Ten impenetrable particles of unequal masses

Point particles of masses 6, 1, 6, 1, 1, 1, 6, 6, 1 and 6 keep that order in a hard box of length 1. H = −Σ(1/mᵢ)∂ᵢ², and ψ vanishes at every contact, so this is a billiard in a 10-simplex. Bound its ground energy E, in units of π².

Bounds are rounded outwards (lower ones down, upper ones up). Percentages come from the printed bounds.

Equal masses m are free fermions with E = 385/m, and adding mass lowers E, so 385/6 ≤ E ≤ 385.

Let s₀, …, s₁₀ be the gaps. Their product φ is positive, and its local energy Hφ/φ, whose minimum is a lower bound (Barta), is 1/(3s₀s₁) + 2/(s₁s₂) + 1/(3s₂s₃) + 2/(s₃s₄) + 2/(s₄s₅) + 2/(s₅s₆) + 1/(3s₆s₇) + 1/(3s₇s₈) + 2/(s₈s₉) + 1/(3s₉s₁₀). Apply AM–GM with the weights (4, 8, 2, 8, 5, 7, 3, 3, 8, 4)/52. The resulting monomial is least at s = (4, 12, 10, 10, 13, 12, 10, 6, 11, 12, 4)/104, so π²E ≥ 8×52³/(4⁸·5⁵·6⁶·7⁷·8²⁴·10³⁰·11¹¹·12³⁸·13¹³·18⁶·24⁸)^(1/52), or E ≥ 113.5.

Dropping the kinetic energy of every (k + 1)-th particle turns it into a wall that may stand anywhere. A block between walls costs e/length², and by Hölder the blocks together cost at least (Σ∛e)³. Unequal blocks are triangles and tetrahedra, certified by finite elements. Their e and all cube roots are rounded down.

k | frozen particles | blocks' masses and e | cost
1 | 1, 3, 5, 7, 9 | (1) 1; (1) 1; (1) 1; (6) 1/6; (6) 1/6 | (1 + 1 + 1 + 0.550 + 0.550)³ ≥ 68.92
1 | 2, 4, 6, 8, 10 | (6) 1/6; (6) 1/6; (1) 1; (6) 1/6; (1) 1 | (0.550 + 0.550 + 1 + 0.550 + 1)³ ≥ 48.62
2 | 1, 4, 7, 10 | (1, 6) 2.475; (1, 1) 5; (6, 1) 2.475 | (1.352 + 1.709 + 1.352)³ ≥ 85.94
2 | 2, 5, 8 | (6) 1/6; (6, 1) 2.475; (1, 6) 2.475; (1, 6) 2.475 | (0.550 + 1.352 + 1.352 + 1.352)³ ≥ 97.71
2 | 3, 6, 9 | (6, 1) 2.475; (1, 1) 5; (6, 6) 5/6; (6) 1/6 | (1.352 + 1.709 + 0.941 + 0.550)³ ≥ 94.32
3 | 1, 5, 9 | (1, 6, 1) 9.806; (1, 6, 6) 5.220; (6) 1/6 | (2.140 + 1.734 + 0.550)³ ≥ 86.58
3 | 2, 6, 10 | (6) 1/6; (6, 1, 1) 8.718; (6, 6, 1) 5.220 | (0.550 + 2.058 + 1.734)³ ≥ 81.85
3 | 3, 7 | (6, 1) 2.475; (1, 1, 1) 14; (6, 1, 6) 4.941 | (1.352 + 2.410 + 1.703)³ ≥ 163.2
3 | 4, 8 | (6, 1, 6) 4.941; (1, 1, 6) 8.718; (1, 6) 2.475 | (1.703 + 2.058 + 1.352)³ ≥ 133.6

Each particle moves in k of its k + 1 rows, so E ≥ 68.92 + 48.62 ≥ 117.5, E ≥ (85.94 + 97.71 + 94.32)/2 ≥ 138.9 and E ≥ (86.58 + 81.85 + 163.2 + 133.6)/3 ≥ 155.0. From above, try Πsᵃ, with a power a for each gap.

gap | adjacent Σ1/m | a | Σ(1/m)/(2a − 1) | mean s
s₀ | 1/6 | 1 | 1/6 | 3/42 = 0.071
s₁ | 1/6 + 1 = 7/6 | 3/2 | 7/12 | 4/42 = 0.095
s₂ | 1 + 1/6 = 7/6 | 3/2 | 7/12 | 4/42 = 0.095
s₃ | 1/6 + 1 = 7/6 | 3/2 | 7/12 | 4/42 = 0.095
s₄ | 1 + 1 = 2 | 7/4 | 4/5 | 4.5/42 = 0.107
s₅ | 1 + 1 = 2 | 7/4 | 4/5 | 4.5/42 = 0.107
s₆ | 1 + 1/6 = 7/6 | 3/2 | 7/12 | 4/42 = 0.095
s₇ | 1/6 + 1/6 = 1/3 | 1 | 1/3 | 3/42 = 0.071
s₈ | 1/6 + 1 = 7/6 | 3/2 | 7/12 | 4/42 = 0.095
s₉ | 1 + 1/6 = 7/6 | 3/2 | 7/12 | 4/42 = 0.095
s₁₀ | 1/6 | 1 | 1/6 | 3/42 = 0.071

With Σ(2a + 1) = 42 and the fourth column's sum, Dirichlet's integral gives π²E ≤ 41×40×(173/30)/4. A polynomial factor improves on it:

degree | terms | E ≤ | excess over 163.2 | time
0 | 1 | 239.6 | 47% | 10 ms
1 | 11 | 230.1 | 41% | 10 ms
2 | 66 | 213.6 | 31% | 20 ms
3 | 286 | 206.6 | 27% | 0.2 s

So 163.2 ≤ E ≤ 206.6, where the lower bound is the cost of freezing particles 3 and 7, since each row is a bound by itself. The last trial state has the mean gaps (0.056, 0.097, 0.097, 0.099, 0.118, 0.118, 0.099, 0.067, 0.096, 0.096, 0.056), which as rounded add up to 0.999.